Bose–Hubbard model on the Kekulé honeycomb lattice at fixed chemical potential: moment bootstrap

Each site of the infinite Kekulé honeycomb lattice (disjoint hexagons, joined by link bonds) holds any number of bosons, n = b†b. A site has 2 hexagon bonds and 1 link bond.
H = −Σ_hexagon (b_i†b_j + h.c.) − 0.1 Σ_link (b_i†b_j + h.c.) + 2 Σ n_i(n_i − 1) − (3/2) Σ n_i.
Bound e, the lowest energy per site over all particle numbers.

Bounds and proved ranges are rounded outwards (lower ends down, upper ends up). Gaps come from the rounded bounds.

For a first lower bound, dropping (b_i − b_j)†(b_i − b_j) ≥ 0 from every bond leaves 2n(n − 1) − 3.6n on each site. For n = 0, 1, 2, … this convex function starts 0, −3.6, −3.2, 1.2, so e ≥ −3.6.

Trial states give the upper bounds −2.413 from a mean-field product with ⟨n⟩ = 1.20 and |⟨b⟩| = 0.99; −2.492 from a product of clusters of 4 sites.

The bootstrap works with the moments of a large periodic lattice's ground state, which stays a ground state when averaged over the space group, complex conjugation and the global phase. Let 1 be a neighbour of site 0 across a hexagon bond and 2 be a neighbour across a link bond, and average over the choices. Then
e = −(3/2)⟨n⟩ + 2⟨b†²b²⟩ − 2⟨b₀†b₁⟩ − 0.1⟨b₀†b₂⟩.
Minimizing this under constraints that the ground state obeys gives a lower bound. For any operators O, the matrix ⟨O†O′⟩ is positive (positivity), and ⟨[H, O]⟩ = 0 (stationarity). As no O can lower the energy, the matrix G(O, O′) = ½⟨O†[H, O′] + O′†[H, O]⟩ is positive too (stability). For example,
G(b, b) = (3/2)⟨n⟩ − 4⟨b†²b²⟩ + 2⟨b₀†b₁⟩ + 0.1⟨b₀†b₂⟩
G(b†, b†) = −3/2 + (13/2)⟨n⟩ + 4⟨b†²b²⟩ − 2⟨b₀†b₁⟩ − 0.1⟨b₀†b₂⟩
G(n, n) = 2⟨b₀†b₁⟩ + 0.1⟨b₀†b₂⟩
G(b², b²) = −⟨b†²b²⟩ − 8⟨b†³b³⟩ + 4⟨b₀†²b₀b₁⟩ + 0.2⟨b₀†²b₀b₂⟩
G(b†b², b†b²) = −(5/2)⟨b†²b²⟩ − (21/2)⟨b†³b³⟩ − 4⟨b†⁴b⁴⟩ + 4⟨b₀†²b₀b₁⟩ + 0.2⟨b₀†²b₀b₂⟩ + 2⟨b₀†³b₀²b₁⟩ + 0.1⟨b₀†³b₀²b₂⟩
G(b†², b†²) = 2 + 52⟨n⟩ + 49⟨b†²b²⟩ + 8⟨b†³b³⟩ − 8⟨b₀†b₁⟩ − 0.4⟨b₀†b₂⟩ − 4⟨b₀†²b₀b₁⟩ − 0.2⟨b₀†²b₀b₂⟩
G(b, b†b²) = −(5/2)⟨b†²b²⟩ − 4⟨b†³b³⟩ + 2⟨b₀†²b₀b₁⟩ + 0.1⟨b₀†²b₀b₂⟩

The first rung is positivity for the operators 1, b₀², b₀³, and b, b† and n on site 0 and its 3 neighbours. Later rungs add stationarity and stability, which grow with the moments in use, and these groups of operators with their adjoints (not counting any that the first rung has):
hops (6 operators): b_i†b_j, n_j on bonds at site 0
far (30 operators): b within three steps
two-step (18 operators): b_i†b_k for two-step paths that contain site 0
cubics (32 operators): b_i, n_i b_i, n_i b_j, b_i†b_j² on the hops' bonds
pairs (13 operators): b_i², b_i b_j there
quartics (19 operators): b_i†²b_i², b_i†²b_i b_j, n_i n_j there
integers: ⟨O†(n₀ − m)(n₀ − m − 1)O′⟩ is positive, for m = 0…3 and O of degree 2 or less
Each dual certificate is checked in interval arithmetic. Its residual is controlled by a priori bounds ⟨b†ᵏbᵏ⟩ ≤ 1.9, 1.8, 1.4, 1.4, … for k = 1, 2, …, which follow from G(bᵏ, bᵏ) ≥ 0.

Each row keeps the earlier constraints. Where there was a choice, the first column shows the gap that each candidate would leave, and the best was taken. Gaps to −2.492 are relative to the size of the best trial state's hopping energy, which is 2.08.
gap if added | added | moments | largest matrix | e ≥ | gap | seconds (other candidates excluded)
– | first rung | 11 | 5 | −3.921 | 69% | 0.02
– | stationarity and stability | 20 | 5 | −3.921 | 69% | 0.02
hops 18%, far 69%, two-step 44%, cubics 21%, pairs 69%, quartics 50%, integers 53% | hops | 79 | 11 | −2.860 | 18% | 0.03
far 18%, two-step 14%, cubics 13%, pairs 14%, quartics 11%, integers 18% | quartics | 178 | 30 | −2.728 | 11% | 0.05
far 11%, two-step 8.7%, cubics 11%, pairs 11%, integers 11% | two-step | 268 | 48 | −2.673 | 8.7% | 0.09
far 8.5%, cubics 8.2%, pairs 8.5%, integers 8.6% | cubics | 470 | 48 | −2.663 | 8.2% | 0.3
far 6.7%, pairs 8.2%, integers 8.1% | far | 866 | 48 | −2.631 | 6.7% | 1
pairs 6.7%, integers 6.7% | integers | 874 | 48 | −2.631 | 6.7% | 1
– | pairs | 874 | 48 | −2.631 | 6.7% | 1
The last rung has 128 stationarity equations. Its gap is 11% without stability, 8.6% without quartics, 8.4% without hops, 8.2% without cubics, 8.0% without far, 7.8% without two-step, 6.9% without stationarity and still 6.7% without integers or without pairs.

Some optimal moments of the first and last rungs follow. They are uncertified, and quantities at an optimum use their unrounded values. Extremizing a moment on the last rung, with the energy held below the best trial state's, proves a range for it. A dash marks a first-rung moment that isn't in e.
moment | first rung | last rung | proved range
⟨n⟩ | 1.40 | 1.23 | 1.05 to 1.37
⟨b†²b²⟩ | 0.56 | 0.67 | 0.36 to 0.92
⟨b₀†b₁⟩ | 1.40 | 1.03 | 0.79 to 1.16
⟨b₀†b₂⟩ | 1.40 | 0.78 | −0.52 to 1.07
⟨n₀n₁⟩ | – | 1.37 | 0.97 to 1.70
⟨b†³b³⟩ | – | 0.13 | 0.02 to 0.22
At the last optimum, G(b, b†b²)² ≤ G(b, b) G(b†b², b†b²) reads 0.401² ≤ 1.29 × 1.01. The density is strictly between 1 and 2, which excludes a Mott insulator of integer filling. Maximizing e under the same constraints, with no trial state, gives e ≤ −1.497. In all, −2.631 ≤ e ≤ −2.492. Fitted to the last rung's moments, the operator A ≈ b₀ + 0.93n₀b₀ − 0.74 Σ_hexagon b_j − 0.033 Σ_link b_j + 0.079n₀ Σ_hexagon b_j − 0.023n₀ Σ_link b_j − 0.24 Σ_hexagon n_j b_j − 0.01 Σ_link n_j b_j has ⟨A†A⟩ = 0.0078 before rounding, against 1.2 for its first term alone, so its square is a nearly tight constraint.

With stationarity, stability, hops, quartics and two-step added, at other chemical potentials:
coefficient of Σ n | e ≥ | trial state's e | ⟨n⟩
1/2 | −0.74 | −0.59 | 0.43 to 0.91
−1/2 | −1.58 | −1.41 | 0.66 to 1.17
−5/2 | −4.04 | −3.83 | 1.18 to 1.70
−7/2 | −5.67 | −5.43 | 1.44 to 1.96